The first gap of the optical superlattice 0.6 cos 2x + 1.5 cos 8x

An atom on the infinite line has H = −d²/dx² + V with V = 0.6 cos 2x + 1.5 cos 8x, of period π, in recoil units. Bound the gap between bands 1 and 2.

Bounds are rounded outwards (lower ones down, upper ones up). Percentages, and bounds on the gap for this V, come from the printed numbers.

V is even, so by Floquet theory gap n lies between the levels aₙ and bₙ that grow out of cos nx and sin nx. Here they are a₁ and b₁, of antiperiod π. Subdividing the period proves V ≥ v = −1.93, against −2.1 from the amplitudes alone.

a₁ is the lowest level among cos x, cos 3x, cos 5x, …, where
V cos x = 0.3 cos x + 0.3 cos 3x + 0.75 cos 7x + 0.75 cos 9x
V cos 3x = 0.3 cos x + 1.05 cos 5x + 0.75 cos 11x
V cos 5x = 1.05 cos 3x + 0.3 cos 7x + 0.75 cos 13x
Twice the mean of f(H − E)g, for f and g up to cos 5x, is the matrix

  [1.3 − E, 0.3, 0]
  [0.3, 9 − E, 1.05]
  [0, 1.05, 25 − E]

At E = 1.289 its pivots in Gaussian elimination (exact in sign) are 0.0110, −0.471 and 26.1. As one is negative, min–max gives a₁ < 1.289. On the omitted waves H − E ≥ q² + v − E, where q ≥ 7 is the wave number. So the Schur complement is at least the matrix minus Σ uuᵀ/(q² + v − E), with u each wave's column of couplings. For the lower bound take E = 1.268:

omitted | u | denominator
cos 7x | (0.75, 0, 0.3) | 49 − 1.93 − 1.268 = 45.802
cos 9x | (0.75, 0, 0) | 81 − 1.93 − 1.268 = 77.802
cos 11x | (0, 0.75, 0) | 121 − 1.93 − 1.268 = 117.802
cos 13x | (0, 0, 0.75) | 169 − 1.93 − 1.268 = 165.802

The entries that change are
(1, 1): 0.032 − 0.5625/45.802 − 0.5625/77.802 ≈ 0.01249
(1, 3): 0 − 0.225/45.802 ≈ −0.00491
(2, 2): 7.732 − 0.5625/117.802 ≈ 7.72723
(3, 3): 23.732 − 0.09/45.802 − 0.5625/165.802 ≈ 23.72664

The pivots become 0.0125, 0.521 and 21.1. As none is negative, a₁ ≥ 1.268.

b₁ is the lowest level among sin x, sin 3x, sin 5x, …, where
V sin x = −0.3 sin x + 0.3 sin 3x − 0.75 sin 7x + 0.75 sin 9x
V sin 3x = 0.3 sin x − 0.45 sin 5x + 0.75 sin 11x
V sin 5x = −0.45 sin 3x + 0.3 sin 7x + 0.75 sin 13x
Up to sin 5x the matrix is

  [0.7 − E, 0.3, 0]
  [0.3, 9 − E, −0.45]
  [0, −0.45, 25 − E]

At E = 0.69 its pivots are 0.0100, −0.690 and 24.6. As one is negative, b₁ < 0.69. For the lower bound take E = 0.669:

omitted | u | denominator
sin 7x | (−0.75, 0, 0.3) | 49 − 1.93 − 0.669 = 46.401
sin 9x | (0.75, 0, 0) | 81 − 1.93 − 0.669 = 78.401
sin 11x | (0, 0.75, 0) | 121 − 1.93 − 0.669 = 118.401
sin 13x | (0, 0, 0.75) | 169 − 1.93 − 0.669 = 166.401

The entries that change are
(1, 1): 0.031 − 0.5625/46.401 − 0.5625/78.401 ≈ 0.011703
(1, 3): 0 + 0.225/46.401 ≈ 0.004849
(2, 2): 8.331 − 0.5625/118.401 ≈ 8.326249
(3, 3): 24.331 − 0.09/46.401 − 0.5625/166.401 ≈ 24.325680

The pivots become 0.0117, 0.636 and 23.8. As none is negative, b₁ ≥ 0.669.

So 0.578 ≤ a₁ − b₁ ≤ 0.62. With other numbers of waves in each sector:

waves | b₁ | a₁ | uncertainty/gap | time
1 | [0.666, 0.701] | [1.264, 1.301] | 12% | 2 ms
2 | [0.669, 0.690] | [1.268, 1.289] | 7.0% | 3 ms
3 | [0.669, 0.690] | [1.268, 1.289] | 7.0% | 2 ms
4 | [0.6702, 0.6776] | [1.2693, 1.2765] | 2.4% | 2 ms
5 | [0.6704402, 0.6704486] | [1.2695089, 1.2695186] | 0.0030% | 2 ms
6 | [0.67044035, 0.67044114] | [1.26950911, 1.26950992] | 0.00027% | 2 ms

The gap therefore lies in [0.59906797, 0.59906957].

A band's Wannier function is centred on x = 0 if its two edges have the same parity, and on π/2 otherwise (Kohn, Zak). Certified with up to 24 waves, and rounded outwards:

band | bottom | top | centre
1 | a₀ ≥ −0.063 | b₁ ≤ 0.671 | π/2
2 | a₁ ≥ 1.269 | b₂ ≤ 3.969 | π/2
3 | a₂ ≥ 4.014 | a₃ ≤ 8.939 | 0

Changing one amplitude:

amplitude of cos 8x | a₁ − b₁
−1.5 | [0.599, 0.600]
0 | [0.599, 0.600]
0.75 | [0.599, 0.600]
1.5 | [0.599, 0.600]
3 | [0.598, 0.599]
4.5 | [0.598, 0.599]